A quantum Hall bilayer at total filling 1/2 of graphene's N = 1 Landau level, with bare Coulomb repulsion

Spin-polarized electrons, half in each of two infinite planes, are confined to graphene's N = 1 Landau level, at total filling ν = 1/2, with no tunnelling. Lengths are in magnetic lengths ℓ, and energies in e²/ℓ. The pair potential is v(r) = 1/r, with transform v̂(k) = 2π/k. The level's form factor is F = 1 − (1/4)x, with x = k². Between the layers it is v_o = v(√(r² + d²)), for separations d = 0.3, 0.8 and 3. We bound ε, the least interaction energy per particle less the uniform mean field, in this projected model.

Bounds are rounded outwards: lower ones and their terms down, and upper ones (the trial states' energies) up. Gaps and percentages come from the printed numbers.

A particle has on average aₘ ≥ 0 partners of relative angular momentum m in its own layer, and bₘ ≥ 0 in the other. The guiding centres Rⱼ have three nonnegative structure factors s = ⟨|Σⱼσⱼ exp(ik·Rⱼ)|²⟩/N, averaged over angles. In s₊, σ = 1 and the mean density's peak is removed; in s₋, σ = ±1 by layer; and in sₓ, σ flips the layer. With [f] = ∫s f exp(−x/2) dx, x = k² and Laguerre's Lₘ(x),

aₘ = 1/2 − 2(−1)ᵐ + ([Lₘ]₊ + [Lₘ]₋)/2, bₘ = 1/2 + ([Lₘ]₊ − [Lₘ]₋)/2, [Lₘ]ₓ = (−1)ᵐ(2 − bₘ).

The last relation holds because swapping a pair's labels is, by the statistics, swapping its positions. Likewise aₘ = 0 for even m. With U_± = F²(v̂ ± v̂_o)/(8π), ε = ε₀ + ([U₊]₊ + [U₋]₋)/2, where ε₀ = −½∫(U₊ + U₋) exp(−x/2) dx = −0.43083, rounded down. Since s ≥ 0, any W ≤ U has [W] ≤ [U], and any Y ≥ 0 has [Y] ≥ 0. A certificate is a W whose moment the constraints bound from below. Interval arithmetic proves each inequality for all x > 0.

d = 0.3.
W₊ = 0.04195L₀ + 0.0172L₁ + 0.0083L₂ + 0.00055L₃ = 0.068 − 0.03545x + 0.00995x²/2 − 0.00055x³/6 ≤ U₊
W₋ = 0.04045L₀ + 0.0172L₁ + 0.008L₂ + 0.00055L₃ = 0.0662 − 0.03485x + 0.00965x²/2 − 0.00055x³/6 ≤ U₋

x | 0.5 | 1 | 1.5 | 2 | 4 | 7 | 10.5 | 15
U₊ | 0.4896 | 0.2448 | 0.1350 | 0.0731 | 0 | 0.0772 | 0.2808 | 0.6409
W₊ | 0.0515 | 0.0374 | 0.0257 | 0.0163 | −0.0001 | 0.0322 | 0.1382 | 0.3463
U₋ | 0.0517 | 0.0364 | 0.0245 | 0.0153 | 0 | 0.0291 | 0.1267 | 0.3354
W₋ | 0.0500 | 0.0361 | 0.0245 | 0.0151 | −0.0019 | 0.0272 | 0.1261 | 0.3197

So [W₊]₊ + [W₋]₋ = 0.1264 − 0.136ν + 0.0015b₀ + 0.0344a₁ + 0.0003b₂ + 0.0011a₃, and ε ≥ −0.4309 + 0.0292 = −0.4017.

d = 0.8.
W₊ = 0.09265L₀ + 0.0385L₁ + 0.01755L₂ + 0.00215L₃ = 0.15085 − 0.08005x + 0.024x²/2 − 0.00215x³/6 ≤ U₊
W₋ = 0.08525L₀ + 0.0385L₁ + 0.01685L₂ + 0.00215L₃ = 0.14275 − 0.07865x + 0.0233x²/2 − 0.00215x³/6 ≤ U₋

x | 0.5 | 1 | 1.6 | 3.7 | 4 | 7 | 9.7 | 9.9
U₊ | 0.4244 | 0.2038 | 0.0970 | 0.0009 | 0 | 0.0596 | 0.1765 | 0.1868
W₊ | 0.1138 | 0.0824 | 0.0520 | 0.0008 | −0.0003 | 0.0556 | 0.1764 | 0.1868
U₋ | 0.1169 | 0.0774 | 0.0453 | 0.0006 | 0 | 0.0467 | 0.1495 | 0.1589
W₋ | 0.1063 | 0.0754 | 0.0453 | −0.0069 | −0.0084 | 0.0401 | 0.1490 | 0.1582

So [W₊]₊ + [W₋]₋ = 0.262 − 0.3017ν + 0.0074b₀ + 0.077a₁ + 0.0007b₂ + 0.0043a₃, and ε ≥ −0.4309 + 0.0555 = −0.3754.

d = 3.
W₊ = 0.13155L₀ + 0.0595L₁ + 0.02565L₂ + 0.0051L₃ = 0.2218 − 0.1261x + 0.04095x²/2 − 0.0051x³/6 ≤ U₊
W₋ = 0.13035L₀ + 0.0595L₁ + 0.02565L₂ + 0.005L₃ = 0.2205 − 0.1258x + 0.04065x²/2 − 0.005x³/6 ≤ U₋

x | 0.5 | 1 | 2 | 2.1 | 2.7 | 4 | 8 | 8.1
U₊ | 0.3031 | 0.1476 | 0.0448 | 0.0394 | 0.0162 | 0 | 0.0884 | 0.0923
W₊ | 0.1638 | 0.1153 | 0.0447 | 0.0394 | 0.0139 | −0.0094 | 0.0882 | 0.0920
U₋ | 0.2382 | 0.1336 | 0.0436 | 0.0384 | 0.0160 | 0 | 0.0884 | 0.0923
W₋ | 0.1626 | 0.1142 | 0.0435 | 0.0382 | 0.0126 | −0.0108 | 0.0882 | 0.0922

So [W₊]₊ + [W₋]₋ = 0.3682 − 0.4436ν + 0.0012b₀ + 0.119a₁ + 0.0101a₃ + 0.0001b₃, and ε ≥ −0.43083 + 0.07320 = −0.35763.

Upper bounds come from Hartree–Fock states. In a coherent one every electron is in the layers' even superposition, and in a staggered one each layer has its own shifted copy of the pattern.

State | d = 0.3 | d = 0.8 | d = 3
coherent uniform occupation | −0.199 | −0.180 | −0.1431
coherent stripes | −0.327 (period 4.2) | −0.300 (period 4.2) | −0.2404 (period 4.2)
coherent triangular Wigner crystal | −0.338 | −0.309 | −0.2481
coherent triangular crystal of 2-particle bubbles | −0.331 | −0.304 | −0.2437
coherent triangular crystal of 3-particle bubbles | −0.315 | −0.290 | −0.2343
staggered stripes | −0.320 (period 7.6) | −0.296 (period 5.8) | −0.2858 (period 4.7)
staggered triangular Wigner crystal | −0.335 | −0.330 | −0.3265
staggered square Wigner crystal | −0.343 | −0.333 | −0.3234
staggered square crystal of 2-particle bubbles | −0.321 | −0.295 | −0.2566

Optimized lower bounds follow, first from the pair constraints up to a given m, and last with one group of them left out.

Constraints | d = 0.3 | d = 0.8 | d = 3 | Time
s ≥ 0 alone | −0.431 | −0.431 | −0.4309 | –
m ≤ 1 | −0.418 | −0.410 | −0.4054 | 0.09 s
m ≤ 3 | −0.402 | −0.376 | −0.3576 | 0.1 s
m ≤ 5 | −0.402 | −0.376 | −0.3539 | 0.2 s
m ≤ 7 | −0.401 | −0.375 | −0.3539 | 0.2 s
m ≤ 11 | −0.400 | −0.375 | −0.3536 | 0.3 s
m ≤ 15 | −0.400 | −0.374 | −0.3533 | 0.4 s
m ≤ 19 | −0.400 | −0.374 | −0.3532 | 0.7 s
m ≤ 19 without the statistics' zeros | −0.401 | −0.374 | −0.3536 | –
m ≤ 18 without aₘ ≥ 0 | −0.427 | −0.425 | −0.4242 | –
m ≤ 19 without bₘ ≥ 0 | −0.402 | −0.377 | −0.3536 | –
m ≤ 19 without sₓ ≥ 0 | −0.400 | −0.374 | −0.3532 | –

With gaps relative to the best trial energy:
At d = 0.3, −0.400 ≤ ε ≤ −0.343 (17%).
At d = 0.8, −0.374 ≤ ε ≤ −0.333 (12%).
At d = 3, −0.3532 ≤ ε ≤ −0.3265 (8.2%).

The first amplitudes at the relaxations' optima are uncertified, and 0 means under 0.0005.

m | 0 | 1 | 2 | 3 | 4 | 5 | 6 | 7
pseudopotential Vₘ in a layer | 0.706 | 0.492 | 0.376 | 0.293 | 0.252 | 0.225 | 0.205 | 0.189
d = 0.3, Vₘ across | 0.621 | 0.455 | 0.357 | 0.290 | 0.251 | 0.224 | 0.204 | 0.189
d = 0.3, aₘ | 0 | 0 | 0 | 1.49 | 0 | 0 | 0 | 0
d = 0.3, bₘ | 0 | 0.10 | 0 | 2.98 | 1.52 | 0 | 0 | 0
d = 0.8, Vₘ across | 0.512 | 0.400 | 0.328 | 0.278 | 0.244 | 0.220 | 0.201 | 0.187
d = 0.8, aₘ | 0 | 0 | 0 | 0 | 0 | 2.93 | 0 | 0
d = 0.8, bₘ | 0 | 0.26 | 0.12 | 3.78 | 0 | 0 | 0 | 0
d = 3, Vₘ across | 0.269 | 0.243 | 0.222 | 0.205 | 0.191 | 0.180 | 0.170 | 0.161
d = 3, aₘ | 0 | 0 | 0 | 0 | 0 | 0.62 | 0 | 5.26
d = 3, bₘ | 0 | 0.01 | 2.57 | 0.73 | 0 | 0 | 0 | 0.20